The best order of 5 unequal inverse-square repellers on a ring

5 classical particles move on a circle of radius 1: 1 of kind A (charge q = 1), 2 of kind B (charge q = 3), 1 of kind C (charge q = 4) and 1 of kind D (charge q = 6). A pair at chord distance r adds qq′/r². Find the order in the ground state, and enclose its energy E₀.

Bounds, including the cost of other orders, are rounded outwards (lower ones down, upper ones up), and the closest rival's energy down and its slack up. Percentages come from the printed bounds.

Clusters first. Each pair is best off diametrically opposite, which gives AB 2 × 0.75, AC 1 × 1, AD 1 × 1.5, BB 1 × 2.25, BC 2 × 3, BD 2 × 4.5, CD 1 × 6. So E₀ ≥ 27.25. The sum of a triple's three such pair energies has the minimum (certified as below) ABB 4.779 (×1), ABC 5.977 (×2), ABD 8.311 (×2), ACD 10.364 (×1), BBC 10.968 (×1), BBD 14.763 (×1), BCD 17.770 (×2). Each pair lies in 3 triples, and dividing the total by 3 gives E₀ ≥ 34.99. The 5 clusters of 4, divided by 3, give 42.64.

In a fixed cyclic order a pair's angle θ stays between 0 and 2π, and with r = 2 sin(θ/2) its energy has a second derivative of at least (1/8)qq′. Under shifts δ with Σqδ = 0, the pairs' Taylor terms ½ × (1/8)qq′(δ − δ′)² add up to (17/16)Σqδ², as Σq = 17. So trial angles with net torques G (per radian) bound their whole order by E ≥ E_trial − Σ (4/17)G²/q. Take ACBBD at 0, 59.3, 135.5, 206.3, 292.8 degrees. For each later particle, a row gives the distance, the pair energy and the torque on that particle, each calculated from the angles.
A₁ | 0.989, 4.08616, 7.178 | 1.851, 0.87553, 0.358 | 1.948, 0.79094, −0.185 | 1.107, 4.89808, −7.372
C₂ | 1.234, 7.87953, 10.049 | 1.918, 3.26323, 0.967 | 1.786, 7.52435, −3.793
B₃ | 1.159, 6.70508, 9.435 | 1.961, 4.68131, 0.94
B₄ | 1.37, 9.58516, 10.189
particle | G | slack
A₁ | 0.021 | 0.00010
C₂ | −0.045 | 0.00012
B₃ | 0.032 | 8.0×10⁻⁵
B₄ | 0.028 | 6.1×10⁻⁵
D₅ | −0.036 | 5.1×10⁻⁵
The rows' pair energies sum to 10.65071 + 18.66711 + 11.38639 + 9.58516. The minimum for ACBBD is therefore in [50.28895, 50.28937].

trial for ACBBD | lower | upper | gap/E₀
equal spacing | 37 | 53 | 32%
equilibrium rounded to 5° | 49.65 | 50.36 | 1.4%
equilibrium rounded to 1° | 50.224 | 50.296 | 0.14%
equilibrium rounded to 0.1° | 50.28895 | 50.28937 | 0.00084%
Measured from the final upper bound, the cluster bounds leave 46%, 30% and 15%.

The closest rival, ABCBD, taken at 0, 54, 130, 207, 293, has the torques −0.0797, −0.1991, 0.0491, −0.2618, 0.4916, so it can't go below its energy less its slack, 50.3587 − 0.0196 = 50.3391. Certifying all 6 orders (up to rotation and reflection) at their equilibria, in interval arithmetic, took 0.01 s.
rank | order | spacings, each to the nearest degree | E, at least
1 | ACBBD | 59, 76, 71, 86, 67 | 50.28932
2 | ABCBD | 54, 76, 77, 87, 67 | 50.3560
3 | ABBCD | 54, 70, 77, 93, 66 | 50.471
4 | ABDBC | 53, 86, 87, 77, 58 | 50.510
5 | ABBDC | 53, 70, 86, 93, 58 | 50.629
6 | ABCDB | 52, 76, 93, 86, 53 | 50.724
The first equilibrium's energy is at most 50.28933. So 50.28932 ≤ E₀ ≤ 50.28933, and the ground state is ACBBD. Any inequivalent order costs at least 0.066 more, about 0.13% of E₀.